Enclosing the natural occupation numbers of barrelene

Barrelene, C₈H₈, has the SMILES C1=CC2C=CC1C=C2, whose order numbers its heavy atoms. The conformer taken has these (x, y, z) in Å and their images under x → −x and y → −y: C1 (1.23, 0.67, −0.71), C3 (0, −1.27, 0), C7 (0, 0.67, 1.42), H on C1 (1.99, 1.30, −1.15), H on C3 (0, −2.36, 0), H on C7 (0, 1.30, 2.30). Ĥ is the Coulomb Hamiltonian of 2 electrons (54 more are frozen) in 21 orbitals: 6b₁² of Hartree–Fock (RHF) in 6-31G, and the 20 virtual combinations closest to the STO-3G space. Its rounded integrals define a finite-basis problem, not the continuum one. Energies are in mEh, with totals counted from E(RHF) = −307.392 Eh. The lowest Fock levels are 6b₁ −295, 9b₂ 261, 4a₂ 261, 5a₂ 338 and 12a₁ 526 (46% on H). Percentages are uncertified weights of orbitals on atoms (all H together) and, below, of vectors in excitations i → a of the RHF determinant (only the largest are listed).

ψ is the lowest of 72 ¹A₁ states (in C₂v), and n₁ ≥ … ≥ n₂₁ are the eigenvalues of its spin-summed one-electron density matrix. Given sharp floors L under its energy and β under the next level, bound them from the energies E and occupations of trial states φ: the normalized Møller–Plesset wavefunctions through a given order. Bounds are rounded outwards. Widths are taken from the printed bounds; other table entries, intermediate steps and diagnostics use unrounded values.

As an exception, sums of occupations come from their rounded bounds. The margin (±) from Weyl's inequality is rounded up.

The second ¹A₁ level (30% 6b₁² → 9b₂²), rounded down, is β = 560. A verified Cholesky factorization of Ĥ − β plus a rank-one term proves that only ψ lies below it (this step needs the whole matrix, and is not timed below). A converged Temple bound gives L ≈ −9.227. By Eckart, the angle between φ and ψ has sin²θ ≤ (E − L)/(β − L). Half of any orbital's occupation is a probability, sin²α, and no measurement separates two states by more than their angle, so α moves by at most θ. By min–max this holds for each n_k.

Order 1 lies 0.39659 above L, so θ ≤ arcsin √(0.39659/569.227) ≈ 0.02640. Its n₂ = 0.00486 has α = 0.0493, so ψ's lies between 2 sin²(0.0493 − θ) and 2 sin²(0.0493 + θ), in [0.001, 0.012]. Its n₁ = 1.9878 has α = 1.4926, so ψ's lies between 2 sin²(1.4926 − θ) and 2 sin²(1.4926 + θ), in [1.978, 1.995]. Weyl's inequality with the trace distance gives only n₂ = 0.0049 ± 0.0528, which does not even prove it positive. The last column divides by the uncertified true n₂ = 0.00740.
φ | dimension | ms to find φ | E − L | θ ≤ | true θ (uncertified) | n₁ of φ | of ψ | n₂ of φ | of ψ | width/n₂
RHF | 1 | <0.1 | 9.23 | 0.128 | 0.098 | 2 | [1.967, 2] | 0 | [0, 0.033] | 4.5
order 1 | 72 | <0.1 | 0.397 | 0.0264 | 0.021 | 1.9878 | [1.978, 1.995] | 0.0049 | [0.001, 0.012] | 1.5
order 2 | 72 | 0.1 | 0.0207 | 0.00603 | 0.0050 | 1.9824 | [1.9800, 1.9846] | 0.0070 | [0.0056, 0.0085] | 0.39
order 3 | 72 | 0.1 | 0.00159 | 0.00168 | 0.0014 | 1.9812 | [1.9805, 1.9819] | 0.0074 | [0.00699, 0.00781] | 0.11
order 4 | 72 | 0.2 | 0.000196 | 0.000587 | 0.00052 | 1.9809 | [1.98068, 1.98114] | 0.0074 | [0.00729, 0.00759] | 0.041

With order 4's θ ≤ 0.000587, the largest occupations are:
occupation | φ's natural orbital | in φ | α | in ψ
n₁ | 100% 6b₁ | 1.98091 | 1.47294 | [1.98068, 1.98114]
n₂ | 100% 5a₂ | 0.00744 | 0.06102 | [0.00729, 0.00759]
n₃ | 98% 4a₂ | 0.00571 | 0.05345 | [0.00558, 0.00584]
n₄ | 98% 9b₂ | 0.00571 | 0.05344 | [0.00558, 0.00584]

The weak occupations, from n₂ on and including those not shown, add up to [0.01861, 0.01961], while 2 less the others gives [0.01886, 0.01932]. Provably none lies between 0.02 and 1.98, a common rule for choosing active orbitals. Lowering L by 0.1 would widen n₂ to [0.0045, 0.0111], by 1 to [0.0007, 0.0212] and by 10 to [0, 0.074].